Free energy of a lattice gas with plaquette interactions

Each site of the infinite square lattice is empty (0) or occupied (1). Every 2×2 block has Boltzmann weight 1 with no particle, just a diagonal pair or four particles; 2 with one particle or three particles; and is otherwise forbidden. Bound κ = lim Z^(1/N), where Z sums these weights on a rectangle of N sites with free boundaries. The free energy per site is −kT ln κ.

Bounds are rounded outwards (lower ones down, upper ones up), and the gaps between them come from the printed numbers.

Let λₙ and μₙ be the growth factors of Z per row on an open strip and on a cylinder, with rows of n sites. Building Z column by column instead uses a matrix S that is symmetric, because the weights are mirror symmetric. Rayleigh's principle for S, with half of a strip as trial vector, gives κ^(n−m) ≥ λₙ/λₘ for odd m < n, and tr Sⁿ gives κⁿ ≤ μₙ for even n (Calkin–Wilf).

Each growth factor is the top eigenvalue of a transfer matrix T. Rows equivalent under spatial symmetry or exchanging 0 with 1 form one class. Entry (i, j) sums the weights of all rows of class j that can follow one of class i. Rows that are forbidden, or that nothing can follow, are left out.

Strip of 1, on 0 alone: λ₁ = 2.
Strip of 2, on 00, 01: T = [1 4; 4 1], so λ₂ = 5.
Cylinder of 2, joined both ways round, on 00, 01: T = [1 8; 8 1], so μ₂ = 9.
Strip of 3, on 000, 001, 010: T = [1 4 8; 2 8 2; 8 4 1] has the characteristic factor x² − 17x + 56, so λ₃ = (17 + √65)/2 ≈ 12.531.
Cylinder of 3, on 000, 001: T = [1 12; 4 8], so μ₃ = (9 + √241)/2 ≈ 12.262.
Strip of 4, on 0000, 0001, 0010, 0011, 0101, 0110: T = [1 4 8 0 16 4; 2 4 18 4 4 0; 4 18 4 0 2 4; 0 8 0 0 4 16; 16 8 4 4 1 0; 4 0 8 16 0 0] has the characteristic factor x³ − 55x² + 878x − 4320, so λ₄ ≈ 31.451.
Cylinder of 4, on 0000, 0001, 0011, 0101: T = [1 16 0 32; 4 40 0 4; 0 0 32 0; 32 16 0 1] has the characteristic factor x² − 73x + 1192, so μ₄ = (73 + √561)/2 ≈ 48.343.
Strip of 5, on 00000, 00001, 00010, 00011, 00100, 00101, 00110, 01001, 01010, 01110: T = [1 4 8 0 4 16 0 16 32 4; 2 4 10 4 8 32 8 4 8 0; 4 10 32 8 4 10 0 8 4 4; 0 4 8 4 0 4 8 32 8 8; 4 16 8 0 0 0 0 16 4 32; 8 32 10 4 0 4 8 4 2 8; 0 8 0 8 0 8 32 8 0 0; 8 4 8 32 8 4 8 4 0 0; 32 16 8 16 4 4 0 0 1 4; 4 0 8 16 32 16 0 0 4 0] maps (48, 43, 47, 39, 44, 43, 28, 39, 48, 44) to (3796, 3386, 3724, 3084, 3480, 3386, 2208, 3084, 3796, 3480), so 3386/43 ≤ λ₅ ≤ 3724/47. Numerically, λ₅ ≈ 79.005.
Cylinder of 6, on 000000, 000001, 000011, 000101, 000111, 001001, 001011, 010101: T = [1 24 0 96 0 48 0 128; 4 56 0 164 16 32 0 16; 0 0 48 0 0 0 160 0; 16 164 0 56 32 16 0 4; 0 32 0 64 32 128 0 16; 16 64 0 32 128 32 0 0; 0 0 160 0 0 0 48 0; 128 96 0 24 48 0 0 1] has the characteristic factor x³ − 509x² + 76444x − 3577728, so μ₆ ≈ 284.52.

Each eigenvalue lies between a Rayleigh quotient and the largest ratio (Tv)ᵢ/vᵢ of a positive vector (Collatz–Wielandt), and what follows uses those enclosures unrounded, or the exact values. The table skips some odd n, takes the best m, and gives the least gap so far in ln κ over the estimated entropy, Δ ≈ 0.38 per site.
n | m | κ ≥ | κ ≤ | gap/Δ | time
2 | 1 | 2.5000 | 3.0000 | 48% | <0.01 s
3 | 1 | 2.5031 | – | 48% | <0.01 s
4 | 3 | 2.5098 | 2.6369 | 13% | <0.01 s
5 | 3 | 2.5109 | – | 13% | <0.01 s
6 | 5 | 2.5134 | 2.5646 | 5.3% | <0.01 s
8 | 7 | 2.5152 | 2.5419 | 2.8% | <0.01 s
10 | 9 | 2.5161 | 2.5326 | 1.7% | <0.01 s
12 | 11 | 2.5167 | 2.5280 | 1.2% | 0.03 s
14 | 13 | 2.5171 | 2.5253 | 0.86% | 0.1 s
16 | 15 | 2.5174 | 2.5237 | 0.66% | 0.8 s

Parity matters here: μ₃^(1/3) = 2.306 is below κ.

Altogether 0.9232 ≤ ln κ ≤ 0.9258. With all weights raised to the powers 1 ∓ 0.2, μ₁₆ gives κ ≤ 2.2672 and κ ≤ 2.8192. As ln κ is convex in that power, chords to κ ≥ 2.5174 bound its slope, the mean log weight per site: 0.523 ≤ ⟨ln w⟩ ≤ 0.567. So the entropy has 0.356 ≤ ln κ − ⟨ln w⟩ ≤ 0.403.